A one-dimensional cluster A₂B₂ with contact forces

The real line holds two bosons A of mass 1 and two bosons B of mass 2. H = Σpᵢ²/2mᵢ + Σgᵢⱼδ(xᵢ − xⱼ) over six pairs (ħ = 1), where g(AA) = 1, g(AB) = −1 and g(BB) = 0. Is A₂B₂ stable, and where is the bottom E of its spectrum?

Decimal bounds, including those on the margin of stability, are rounded outwards (lower ones down, upper ones up). Percentages come from the printed bounds.

A pair of reduced mass μ has the cusp exp(−κ|x|), with κ = −μg: κ(AA) = −1 × 1/2 = −1/2, κ(AB) = 1 × 2/3 = 2/3 and κ(BB) = 0 × 1 = 0. So AB is bound at −½ × 2/3 × 1 = −1/3.

Hall–Post: the internal kinetic energy is the sum of the pairs' relative ones with weights (mᵢ + mⱼ)/6, and each weight divides that pair's energy. Dropping the AA repulsion leaves E ≥ −4 × (1/3)/(1/2) = −8/3 ≥ −2.6667.

Barta: E is at least the least Hψ/ψ of any positive ψ. The product ψ of the six cusps cancels every δ, and decays in each gap at the rate a = Σκ of the pairs spanning it. With vᵢ = −∂ᵢ ln ψ/mᵢ, the four orderings up to reflection have
ordering | a | v | Hψ/ψ = −Σ½mv² | probability
AABB | 5/6, 8/3, 4/3 | −5/6, −11/6, 2/3, 2/3 | −25/72 − 121/72 − 4/9 − 4/9 = −35/12 | 25/194
ABAB | 5/6, 5/6, 4/3 | −5/6, 0, −1/2, 2/3 | −25/72 − 1/8 − 4/9 = −11/12 | 40/97
ABBA | 5/6, 5/6, 5/6 | −5/6, 0, 0, 5/6 | −25/72 − 25/72 = −25/36 | 32/97
BAAB | 4/3, 5/6, 4/3 | −2/3, 1/2, −1/2, 2/3 | −4/9 − 1/8 − 1/8 − 4/9 = −41/36 | 25/194
The least value, in AABB, proves E ≥ −35/12 ≥ −2.9167. The probabilities go as 1/Πa, halved for ABBA and BAAB with no separate mirror image, and averaging gives E ≤ −1315/1164 ≤ −1.1297.

The v need not be a gradient. Squaring ∂ᵢ + mᵢvᵢ proves E ≥ −max Σ½mv² whenever the separation speeds of two neighbours, before and after their exchange, add up to at least −2g: −2 for AA, 2 for AB and 0 for BB. The optimum rounds to this, with v reversed and negated in mirror images.
ordering | v | Σ½mv²
AABB | −0.34, −1.34, 0.42, 0.42 | 1.3084
ABAB | −1.05, −0.28, −0.04, 0.82 | 1.30285
ABBA | −1.14, 0, 0, 1.14 | 1.2996
BAAB | −0.73, 0.5, −0.5, 0.73 | 1.3158
In ABAB, for instance, AB has 0.77 + 1.23 = 2 with BAAB, BA has 0.24 + 1.76 = 2 with AABB and AB has 0.86 + 1.14 = 2 with ABBA. Hence E ≥ −1.3158.

For an upper bound, let the rate in a gap depend freely on the two groups that it separates: a = 0.96 for A–AB₂, 1.4 for B–A₂B, 2.3 for A₂–B₂ and 1.2 for AB–AB.
ordering | probability | v | Σ½mv² | contacts Σga
AABB | 0.2012 | −0.96, −1.34, 0.45, 0.7 | 2.051 | 0.96 − 2.3 = −1.34
ABAB | 0.3855 | −0.96, −0.12, −0.2, 0.7 | 0.9852 | −0.96 − 1.2 − 1.4 = −3.56
ABBA | 0.2811 | −0.96, −0.12, 0.12, 0.96 | 0.9504 | −0.96 − 0.96 = −1.92
BAAB | 0.1322 | −0.7, 0.2, −0.2, 0.7 | 1.020 | −1.4 + 1.2 − 1.4 = −1.6
The unrounded entries give E ≤ −1.1988, and sums of 3, 8 and 24 such functions, with identical particles told apart and then symmetrized, give −1.2141, −1.2285 and −1.2333 (1.6 s).

Against E ≤ −1.2333, relative gaps are 116% for Hall–Post, 136% for Barta and 5.8% for the unrounded v, whose bound is −1.3054 (10 ms). Dropping the AA repulsion lowers that to −1.693. Uncertified, the optimum's multipliers (and the trial state) give probability 0.329 (0.393) to ABAB, 0.237 (0.258) to ABBA and 0.315 (0.232) to AABB, the trial state's three likeliest orderings, while ⟨δ⟩ is 0.22 (0.31) for AA, 0.71 (0.70) for AB and 0.53 (0.59) for BB.

The same bound on the fragments gives thresholds of at least −0.7640 for A + AB₂, −2/3 for AB + AB, at least −0.5359 for B + A₂B and 0 for A₂ + B₂. So A₂B₂ is stable, by at least 0.4693, or about 38% of |E|.